Quantum free energy of a double well coupled linearly to an oscillator at T = 1/2

With ħ and Boltzmann's constant 1, H = (p_x² + p_y²)/2 + V on the whole plane, and V = −2x² + (9/2)(−(1/2)x + y)² + (1/2)x⁴. Bound F = −T ln Z, where Z = tr e^(−H/T).

Bounds are rounded outwards (lower ones down, upper ones up), and the gaps between them come from the printed numbers, unless stated otherwise.

Expanded, V = (1/2)x⁴ − (7/8)x² − (9/2)xy + (9/2)y².

Take a Gaussian state centred at (117/100, 29/50) with covariances [21/100, 3/50; 3/50, 19/100] in position and [11/8, −3/8; −3/8, 3/2] in momentum. By Wick, ⟨x⁴⟩ ≈ 3.7310, ⟨x²⟩ ≈ 1.5789, ⟨xy⟩ ≈ 0.7386 and ⟨y²⟩ ≈ 0.5264, so ⟨H⟩ ≈ 1.4375 + 1.8655 − 1.3815 − 3.3237 + 2.3688 ≈ 0.9666. The covariances' product has eigenvalues (n + ½)² = 0.25297, 0.27578, and those Bose occupations give the entropy S = Σ[(n + 1)ln(n + 1) − n ln n] ≈ 0.1383. Any state has ⟨H⟩ − TS ≥ F (Gibbs–Bogoliubov), so F ≤ 0.8975.

Oscillator states |n,m⟩ of frequencies 14/5 and 3 about (−6/5, −3/5) have ⟨H⟩ ≈ 0.0956633n² + 2.72602n + 3m + 1.01981, whose lowest values are 1.020, 3.841, 4.020, 6.841, 6.855, 7.020. By Peierls's inequality their Boltzmann factors sum to at most Z, so all those with n, m ≤ 17 together give F ≤ 1.0168.

From below, V = (71/56)x² − (9/2)xy + (9/2)y² − 225/98 + P with P = (1/2)(x² − 15/7)² ≥ 0. Dropping P lowers every level, and leaves a harmonic well with floor −225/98, Hessian [71/28, −9/2; −9/2, 9] and ω² = 0.22739, 11.30832. The floor plus Σ T ln(2 sinh(ω/2T)), about −2.29592 − 0.00489 + 1.68079, gives F ≥ −0.6201.

Golden–Thompson, tr e^(A+B) ≤ tr e^A e^B, puts F above its classical value: Z ≤ (T/2π) ∫e^(−V/T). The first factor is 0.0795775, and interval arithmetic puts the integral at most 43.252, so F ≥ −0.6181.

Jensen's inequality for paths about their centroid (Feynman–Hibbs) smears V with variance 1/(12T) = 1/6 into (1/2)x⁴ − (3/8)x² − (9/2)xy + (9/2)y² + 31/48. The same formula then bounds Z from below, with an integral of at least 2.49335, so F ≤ 0.8087.

Another split, picked for its gap in a larger basis, is V = (21/8)x² − (9/2)xy + (9/2)y² − 49/8 + P with P = (1/2)(x² − 7/2)². Now keep P, and let Π project on the harmonic well's states of few quanta. The levels of ΠHΠ bound F from above. Replacing P by the smaller PΠ(ΠPΠ)⁻¹ΠP (Bazley–Fox) bounds it from below, and changes only finitely many harmonic levels, so the rest sum exactly. Gaps are relative to the estimated mean energy above V's minimum, Δ ≈ 2.90.
quanta | states | F ≥ | F ≤ | gap/Δ | time
1 | 3 | −0.888 | 1.364 | 78% | <0.01 s
2 | 6 | 0.039 | 0.855 | 28% | <0.01 s
4 | 15 | 0.479 | 0.528 | 1.7% | <0.01 s
6 | 28 | 0.488 | 0.511 | 0.79% | <0.01 s
8 | 45 | 0.4938 | 0.4959 | 0.072% | 0.01 s
12 | 91 | 0.49433 | 0.49449 | 0.0055% | 0.03 s
16 | 153 | 0.4943714 | 0.4943799 | 0.00029% | 0.06 s
22 | 276 | 0.4943728 | 0.4943731 | 1.0×10⁻⁵% | 0.2 s
With 45 states the first levels lie in [0.779, 0.782], [0.948, 0.951], [2.306, 2.312], [3.24, 3.29], [4.22, 4.24], [4.350, 4.357]. With the first split, 45 states would leave an unrounded gap of 6.5% of Δ. That split's harmonic bound beats the first row's lower bound.

These are the bounds on F over a range of temperatures, with each simple method's parameters chosen anew.
T | harmonic: F ≥ | classical: F ≥ | 276 states | Gaussian: F ≤ | Peierls: F ≤ | Hibbs: F ≤
1 | −1.328 | −0.674 | [−0.027, −0.026] | 0.549 | 0.909 | 0.035
1/2 | −0.621 | −0.619 | [0.494, 0.495] | 0.898 | 1.017 | 0.809
1/4 | −0.375 | −0.953 | [0.676, 0.677] | 0.908 | 1.020 | 1.814
1/8 | −0.294 | −1.302 | [0.750, 0.751] | 0.908 | 1.020 | 3.695